A sum of squares for the cluster model in a field on an infinite decorated chain of three sites per cell

Each site has a spin ½ with Pauli matrices X, Y, Z, and a string is a product of these. H is the sum of h over all shifts of the site numbers by multiples of 3. Enclose the ground-state energy per cell, e₀, for
  (a) h = −2Z₃X₄Z₅Z₈ − 2Z₁Z₄X₅Z₆ − 2Z₂X₃Z₄ − X₁ − X₂ − X₃
  (b) h = −3Z₃X₄Z₅Z₈ − 3Z₁Z₄X₅Z₆ − Z₂X₃Z₄ − X₁ − X₂ − X₃

Bounds are rounded outwards (lower ones down, upper ones up). Unless stated otherwise, percentages come from the rounded numbers as printed.

(a) Giving each term its own lowest eigenvalue, e₀ ≥ −9. The aim is to write the energy as a constant plus squares A†A, whose means cannot be negative. H is unchanged by shifts. Average the ground state over them, and write ≃ between operators that then have equal means. In A†A, two strings with real coefficients leave a cross term only if they commute, and a relative factor i reverses that. Take
  A₁ = 4Z₅X₆Z₇ − Z₅Z₇ − 4Z₁Z₄Y₅Y₆Z₇
    A₁² = 33 − 8X₆ − 32Z₁Z₄X₅Z₆ ≃ 33 − 8X₃ − 32Z₁Z₄X₅Z₆
  A₂ = 5Z₄Z₇X₈Z₉ − 2iY₄Z₇X₈Z₉ − 2Z₂X₃Z₇X₈Z₉ − 3Z₁X₅Z₆Z₇X₈Z₉
    A₂†A₂ = 42 − 20X₄ − 20Z₂X₃Z₄ − 30Z₁Z₄X₅Z₆ + 12Z₁Z₂X₃X₅Z₆ ≃ 42 − 20X₁ − 20Z₂X₃Z₄ − 30Z₁Z₄X₅Z₆ + 12Z₁Z₂X₃X₅Z₆
  A₃ = X₃ − 2X₅ − 2iY₅X₆Z₇
    A₃†A₃ = 9 − 4X₃X₅ − 8Z₅X₆Z₇ ≃ 9 − 4X₃X₅ − 8Z₂X₃Z₄
  A₄ = 12 − 10Z₃X₄Z₅Z₈ − 4X₃ − 3X₅
    A₄² = 269 − 240Z₃X₄Z₅Z₈ − 96X₃ − 72X₅ + 24X₃X₅ ≃ 269 − 240Z₃X₄Z₅Z₈ − 96X₃ − 72X₂ + 24X₃X₅
  A₅ = 6 − 3Z₂X₃Z₄ − 2X₂ − 3Z₁Z₂X₃X₅Z₆
    A₅² = 58 − 36Z₂X₃Z₄ − 24X₂ − 36Z₁Z₂X₃X₅Z₆ + 18Z₁Z₄X₅Z₆
Let W = 3A₁² + 6A₂†A₂ + 6A₃†A₃ + A₄² + 2A₅², and compare it with the energy term by term:
operator | coefficient in W | in 120h
Z₃X₄Z₅Z₈ | −240 | −240
Z₁Z₄X₅Z₆ | 3·(−32) + 6·(−30) + 2·18 = −240 | −240
Z₂X₃Z₄ | 6·(−20) + 6·(−8) + 2·(−36) = −240 | −240
X₁ | 6·(−20) = −120 | −120
X₂ | −72 + 2·(−24) = −120 | −120
X₃ | 3·(−8) − 96 = −120 | −120
Z₁Z₂X₃X₅Z₆ | 6·12 + 2·(−36) = 0 | 0
X₃X₅ | 6·(−4) + 24 = 0 | 0
1 | 3·33 + 6·42 + 6·9 + 269 + 2·58 = 790 | 0
So 120h ≃ W − 790. As ⟨W⟩ ≥ 0, e₀ ≥ −79/12 ≥ −6.5834.

For an upper bound, start from the uniform mixture with Z₂X₃Z₄ = Z₁Z₄X₅Z₆ = Z₃X₄Z₅Z₈ = 1, repeated every three sites. With c = cos θ and s = sin θ, U = exp(iθG/2) has U†PU = cP + i·sPG if P anticommutes with G. Apply U, with all its repeats, in turn for
  G = Z₁Z₄X₅Y₆, c₁ = 24/25, s₁ = −7/25
  G = Z₂X₃Y₄, c₂ = 40/41, s₂ = −9/41
  G = Y₂X₃Z₄, c₃ = 40/41, s₃ = −9/41
Only products of the fixed strings have nonzero means in the starting state, so ⟨Z₃X₄Z₅Z₈⟩ = c₁c₃² = 1536/1681, ⟨Z₁Z₄X₅Z₆⟩ = c₁c₂² = 1536/1681, ⟨Z₂X₃Z₄⟩ = c₂c₃ = 1600/1681, ⟨X₁⟩ = −s₂c₃ = 360/1681, ⟨X₂⟩ = −c₂s₃ = 360/1681, ⟨X₃⟩ = −s₁ = 7/25. This gives ⟨h⟩ = −2·(1536/1681) − 2·(1536/1681) − 2·(1600/1681) − 360/1681 − 360/1681 − 7/25 ≤ −6.2669.

Hence −6.5834 ≤ e₀ ≤ −6.2669, a gap of 5.1% of the trial energy's depth below the spectrum's mean (at 0). A ring of 12 sites gives −6.297 (uncertified). Of the unrounded lower bound's slack in that ring, in shares rounded to add up, the squares in turn hold 8%, 39%, 17%, 24%, 12%.

(b) Term by term, e₀ ≥ −10. Average as before. Take
  A₁ = 3X₆ − X₈ + 3iZ₁Z₄X₅Y₆
    A₁†A₁ = 19 − 6X₆X₈ − 18Z₁Z₄X₅Z₆ ≃ 19 − 6X₃X₅ − 18Z₁Z₄X₅Z₆
  A₂ = 10Z₄Z₇X₈Z₉ − 3iY₄Z₇X₈Z₉ − 4Z₂X₃Z₇X₈Z₉ − 5Z₁X₅Z₆Z₇X₈Z₉
    A₂†A₂ = 150 − 60X₄ − 80Z₂X₃Z₄ − 100Z₁Z₄X₅Z₆ + 40Z₁Z₂X₃X₅Z₆ ≃ 150 − 60X₁ − 80Z₂X₃Z₄ − 100Z₁Z₄X₅Z₆ + 40Z₁Z₂X₃X₅Z₆
  A₃ = 10 − 9Z₃X₄Z₅Z₈ − 2X₃ − 3X₅
    A₃² = 194 − 180Z₃X₄Z₅Z₈ − 40X₃ − 60X₅ + 12X₃X₅ ≃ 194 − 180Z₃X₄Z₅Z₈ − 40X₃ − 60X₂ + 12X₃X₅
  A₄ = 2 − 4Z₁Z₄X₅Z₆ + 2Z₂X₃Z₄ + iZ₁Z₄X₅Y₆
    A₄†A₄ = 25 − 16Z₁Z₄X₅Z₆ + 8Z₂X₃Z₄ − 16Z₁Z₂X₃X₅Z₆ − 8X₆ ≃ 25 − 16Z₁Z₄X₅Z₆ + 8Z₂X₃Z₄ − 16Z₁Z₂X₃X₅Z₆ − 8X₃
Let W = 4A₁†A₁ + 2A₂†A₂ + 2A₃² + 5A₄†A₄:
operator | in W | in 120h
Z₃X₄Z₅Z₈ | 2·(−180) = −360 | −360
Z₁Z₄X₅Z₆ | 4·(−18) + 2·(−100) + 5·(−16) = −352 | −360
Z₂X₃Z₄ | 2·(−80) + 5·8 = −120 | −120
X₁ | 2·(−60) = −120 | −120
X₂ | 2·(−60) = −120 | −120
X₃ | 2·(−40) + 5·(−8) = −120 | −120
X₃X₅ | 4·(−6) + 2·12 = 0 | 0
Z₁Z₂X₃X₅Z₆ | 2·40 + 5·(−16) = 0 | 0
1 | 4·19 + 2·150 + 2·194 + 5·25 = 889 | 0
So 120h ≃ W − 889 − 8Z₁Z₄X₅Z₆. As ⟨W⟩ ≥ 0 and no string's mean exceeds 1 in size, e₀ ≥ (−889 − 8)/120 = −7.475.

For an upper bound, start from the uniform mixture with Z₂X₃Z₄ = Z₁Z₄X₅Z₆ = Z₃X₄Z₅Z₈ = 1, repeated every three sites. Apply U, with all its repeats, in turn for
  G = Z₁Z₄X₅Y₆, c₁ = 40/41, s₁ = −9/41
  G = Z₂X₃Y₄, c₂ = 40/41, s₂ = −9/41
Then ⟨Z₃X₄Z₅Z₈⟩ = c₁ = 40/41, ⟨Z₁Z₄X₅Z₆⟩ = c₁c₂² = 64000/68921, ⟨Z₂X₃Z₄⟩ = c₂ = 40/41, ⟨X₁⟩ = −s₂ = 9/41, ⟨X₂⟩ = 0, ⟨X₃⟩ = −s₁ = 9/41. This gives ⟨h⟩ = −3·(40/41) − 3·(64000/68921) − 40/41 − 9/41 − 9/41 ≤ −7.1272.

Hence −7.475 ≤ e₀ ≤ −7.1272, a gap of 4.9% of the trial energy's depth below the spectrum's mean (at 0). A ring of 12 sites gives −7.229. The squares hold 20%, 34%, 35%, 10%, and the leftover terms 1%.